Classical Heisenberg spins on the honeycomb lattice, with J₁, J₂, J₃, J₄ and J₆

The infinite honeycomb lattice consists of the integer points (x, y) with x − y not divisible by 3, with metric R² = x² + xy + y². Each site has a classical unit vector S in three dimensions, and H = Σ J Sᵢ·Sⱼ, counting each pair once, with couplings labelled by symmetry class.

class | R² | example | pairs per site
1 | 1 | (1,0) to (0,1) | 3/2
2 | 3 | (2,0) to (0,1) | 3
3 | 4 | (−1,0) to (1,0) | 3/2
4 | 7 | (−2,0) to (0,1) | 3
6 | 12 | (−2,0) to (0,2) | 3

Bound the ground-state energy per site, E₀, for (J₁, J₂, J₃, J₄, J₆) = (20, 3, −2, 20, 16), (20, 10, 10, 4, −5), (3, 2, 1, −1, −3) and (12, 2, −5, −1, 3).

Decimal bounds are rounded outwards (lower ones down, upper ones up). The field that saturates the spins is rounded up, and gaps come from the printed bounds.

The Luttinger–Tisza method relaxes |S| = 1 on every site to ⟨|S|²⟩ = 1 on average. The energy is then a quadratic form in Fourier modes, so E₀ ≥ min λ(k), where λ is the lowest eigenvalue of Λ = ½ Σ J e^(ik·r), summed over the separations r from one sublattice to another. Here k·r = ux + vy, and the sublattices are those of (0,1) and (1,0). The nonzero upper entries are
Λ₁₁ = Λ₂₂ = J₂(cos(2u−v) + cos(u+v) + cos(u−2v)) + J₆(cos(4u−2v) + cos(2u+2v) + cos(2u−4v))
Λ₁₂ = (1/2)J₁(e^(i(u−v)) + e^(iv) + e^(−iu)) + (1/2)J₃(e^(2iu) + e^(−2iv) + e^(i(−2u+2v))) + (1/2)J₄(e^(i(3u−2v)) + e^(i(2u−3v)) + e^(i(u+2v)) + e^(i(−u+3v)) + e^(i(−2u−v)) + e^(i(−3u+v)))

Symmetric points of the zone, with some exact eigenvalues, are:
k₁ = (0°, 0°): (6J₂ + 6J₆ − 3J₁ − 3J₃ − 6J₄)/2, (3J₁ + 6J₂ + 3J₃ + 6J₄ + 6J₆)/2
k₂ = (120°, 0°): (−3J₂ − 3J₆)/2 (×2)
k₃ = (120°, 60°): (J₁ − 2J₂ − 3J₃ + 2J₄ + 6J₆)/2, (3J₃ + 6J₆ − J₁ − 2J₂ − 2J₄)/2

For (20, 3, −2, 20, 16), in terms of each class's mean C = ⟨Sᵢ·Sⱼ⟩, the energy per site is E = 30C₁ + 9C₂ − 3C₃ + 60C₄ + 48C₆ ≥ −150. A squared sum of the spins a, b, c, … of a cluster is never negative, and averaging it over the cluster's symmetry images constrains these means. Brackets give the classes of its pairs. Elaborate squares can do better than simple ones, but are listed only where they match the best bound from λ.
On the 5-site cluster a (0,−1), b (1,0), c (2,0), d (0,1), e (2,1) [bc, bd, ce in class 1; ab, be, cd in 2; ad, de in 3; ac in 4; ae in 6], L₁ = ⟨|a − b + c − d + e|²⟩ = 5 + 2C₁ − 6C₂ − 4C₃ + 2C₄ + 2C₆ ≥ 0.
On the 5-site cluster a (2,−2), b (−2,0), c (−1,0), d (0,1), e (0,2) [bc, de in 1; cd in 2; ac, ad, bd, ce in 4; ab, ae, be in 6], L₂ = ⟨|a + b + c + d + e|²⟩ = 5 + 4C₁ + 2C₂ + 8C₄ + 6C₆ ≥ 0.
On the centred triangle a (3,−2), b (−1,0), c (1,0), d (1,2) [ac, bc, cd in 3; ab, ad, bd in 6], ⟨|a + b − c + d|²⟩ = 4 − 6C₃ + 6C₆, so L₃ = 2 − 3C₃ + 3C₆ ≥ 0.
On a (0,−1), b (2,0), c (0,1), d (−2,2) [bc, cd in 2; ac in 3; ab, ad in 4; bd in 6], ⟨|a + b − c + d|²⟩ = 4 − 4C₂ − 2C₃ + 4C₄ + 2C₆, so L₄ = 2 − 2C₂ − C₃ + 2C₄ + C₆ ≥ 0.
On a (0,−2), b (1,0), c (2,0), d (−2,2) [bc in 1; ab, bd in 4; ac, ad, cd in 6], ⟨|a + b + c + d|²⟩ = 4 + 2C₁ + 4C₄ + 6C₆, so L₅ = 2 + C₁ + 2C₄ + 3C₆ ≥ 0. So E + 665/16 = (9/16)L₁ + (27/4)L₂ + (1/16)L₃ + (9/16)L₄ + (15/8)L₅ ≥ 0.
In floating point, λ = −30, −57/2, 12 at the symmetric points. The least found is −38.2048, at k = (39.1°, 19.5°). A grid of N steps along each reciprocal period misses at most B(2π/N)²/8, where B sums bounds on Λ's second derivatives in those phases. With B = 1420/3, the grids N = 8, 64, 8192 (refined only where needed, in interval arithmetic) have the least λ = −37.0999, −38.2000, −38.2048, and so prove E₀ ≥ −73.6, −38.78, −38.2049, in 0.3 s.
Coplanar spins at azimuth k·r + φ on the site at r (one φ for each sublattice), with k = (39.1°, 19.5°), φ = (0°, 171.1°), all at polar angle 90° (as whenever none is given), have C = (−0.87823, 0.68018, −0.56391, −0.34991, 0.02757) and E ≤ −38.2047. So −38.2049 ≤ E₀ ≤ −38.2047. Relative to the size of the upper bound, the gaps were 293% (bonds), 8.8% (squares) and 0.00052% (Luttinger–Tisza, all from the grid and rounding). The lower bound used only ⟨|S|²⟩ = 1, so it holds for every mode. The uniform mode has eigenvalue 144, so at magnetization M, E ≥ −38.2049 + 182.2049M², and a field h ≥ 364.41, which adds −hM, saturates the spins.

For (20, 10, 10, 4, −5), E = 30C₁ + 30C₂ + 15C₃ + 12C₄ − 15C₆ ≥ −102.
On the rectangle a (0,−1), b (−1,0), c (1,0), d (0,1) [ab, cd in 1; ac, bd in 2; ad, bc in 3], ⟨|a + b + c + d|²⟩ = 4 + 4C₁ + 4C₂ + 4C₃, so L₆ = 1 + C₁ + C₂ + C₃ ≥ 0.
On a (1,0), b (2,0), c (0,1), d (0,2) [ab, ac, cd in 1; ad, bc in 2; bd in 3], ⟨|a + b + c + d|²⟩ = 4 + 6C₁ + 4C₂ + 2C₃, so L₇ = 2 + 3C₁ + 2C₂ + C₃ ≥ 0.
On a (1,0), b (2,0), c (−1,1), d (0,2), e (1,2) [ab, de in 1; ac, ad, be, cd in 2; ae, bd in 3; bc, ce in 4], ⟨|a + 2b + 2c + d + 2e|²⟩ = 14 + 8C₁ + 18C₂ + 8C₃ + 16C₄, so L₈ = 7 + 4C₁ + 9C₂ + 4C₃ + 8C₄ ≥ 0. So E + 42 = (3/2)L₆ + (15/2)L₇ + (3/2)L₈ + 15(1 − C₆) ≥ 0.
Here λ = −42, −15/2, −26 at the symmetric points. The least found is −42, at k₁.
Collinear spins with k = (0°, 0°), φ = (0°, 180°) have C = (−1, 1, −1, −1, 1) and E = −42. So E₀ = −42. The gaps were 143% (bonds) and 0 (squares).

For (3, 2, 1, −1, −3), E = (9/2)C₁ + 6C₂ + (3/2)C₃ − 3C₄ − 9C₆ ≥ −24.
On (2,0), (0,1), (1,2) [all pairs in class 2], ⟨|a + b + c|²⟩ = 3 + 6C₂, so L₉ = 1 + 2C₂ ≥ 0.
On a (0,−1), b (1,0), c (2,0), d (−1,1) [bc in 1; ab, ad, bd in 2; ac, cd in 4], ⟨|a + b − c + d|²⟩ = 4 − 2C₁ + 6C₂ − 4C₄, so L₁₀ = 2 − C₁ + 3C₂ − 2C₄ ≥ 0.
On the regular hexagon a (1,0), b (2,0), c (0,1), d (2,1), e (0,2), f (1,2) [ab, ac, bd, ce, df, ef in 1; ad, ae, bc, bf, cf, de in 2; af, be, cd in 3], ⟨|a + b + c + d + e + f|²⟩ = 6 + 12C₁ + 12C₂ + 6C₃, so L₁₁ = 1 + 2C₁ + 2C₂ + C₃ ≥ 0.
On the sites of L₅, L₁₂ = ⟨|b + 2c − a − d|²⟩ = 7 + 4C₁ − 4C₄ − 6C₆ ≥ 0. So E + 51/4 = (3/4)L₉ + (1/2)L₁₀ + (3/2)L₁₁ + (1/2)L₁₂ + 6(1 − C₆) ≥ 0.
Here λ = −6, 3/2, −12 at the symmetric points. The least found is −12, at k₃. With B = 70, the grids N = 8, 64, 8192 each have the least λ = −12, and so prove E₀ ≥ −17.4, −12.085, −12.0001.
Collinear spins with k = (180°, 0°), φ = (0°, 180°) have C = (1/3, −1/3, −1, 1/3, 1) and E = −12. So −12.0001 ≤ E₀ ≤ −12. The gaps were 100% (bonds), 6.3% (squares) and 0.00083% (Luttinger–Tisza, all from the grid and rounding).

For (12, 2, −5, −1, 3), E = 18C₁ + 6C₂ − (15/2)C₃ − 3C₄ + 9C₆ ≥ −87/2.
On a (1,−1), b (1,0), c (2,0), d (2,1), e (3,1), f (0,2) [ab, bc, cd, de in 1; ac, bd, bf, ce, df in 2; cf in 3; ad, af, be, ef in 4; ae in 6], ⟨|a + b + c + d + e − f|²⟩ = 6 + 8C₁ + 2C₂ − 2C₃ + 2C₆, so L₁₃ = 3 + 4C₁ + C₂ − C₃ + C₆ ≥ 0.
On the centred triangle a (1,−1), b (1,0), c (2,0), d (0,1) [ab, bc, bd in 1; ac, ad, cd in 2], L₁₄ = ⟨|a + 2b + c + d|²⟩ = 7 + 12C₁ + 6C₂ ≥ 0.
On (1,−1), (−2,0), (0,2) [ab, ac in 4; bc in 6], L₁₅ = ⟨|b + c − a|²⟩ = 3 − 4C₄ + 2C₆ ≥ 0. So E + 71/4 = (3/2)L₃ + 3L₁₃ + (1/2)L₁₄ + (3/4)L₁₅ ≥ 0.
Here λ = 15/2, −15/2, −11/2 at the symmetric points. The least found is −17.0025, at k = (67.7°, 0°). With B = 260/3, the grids N = 8, 64, 8192 have the least λ = −16.0480, −17.0022, −17.00249, and so prove E₀ ≥ −22.8, −17.11, −17.0025.
Coplanar spins with k = (67.7°, 0°), φ = (0°, 180°) have C = (−0.586304, 0.015629, 0.141351, 0.417464, −0.470030) and E ≤ −17.0024. So −17.0025 ≤ E₀ ≤ −17.0024. The gaps were 156% (bonds), 4.4% (squares) and 0.00059% (Luttinger–Tisza, all from the grid and rounding).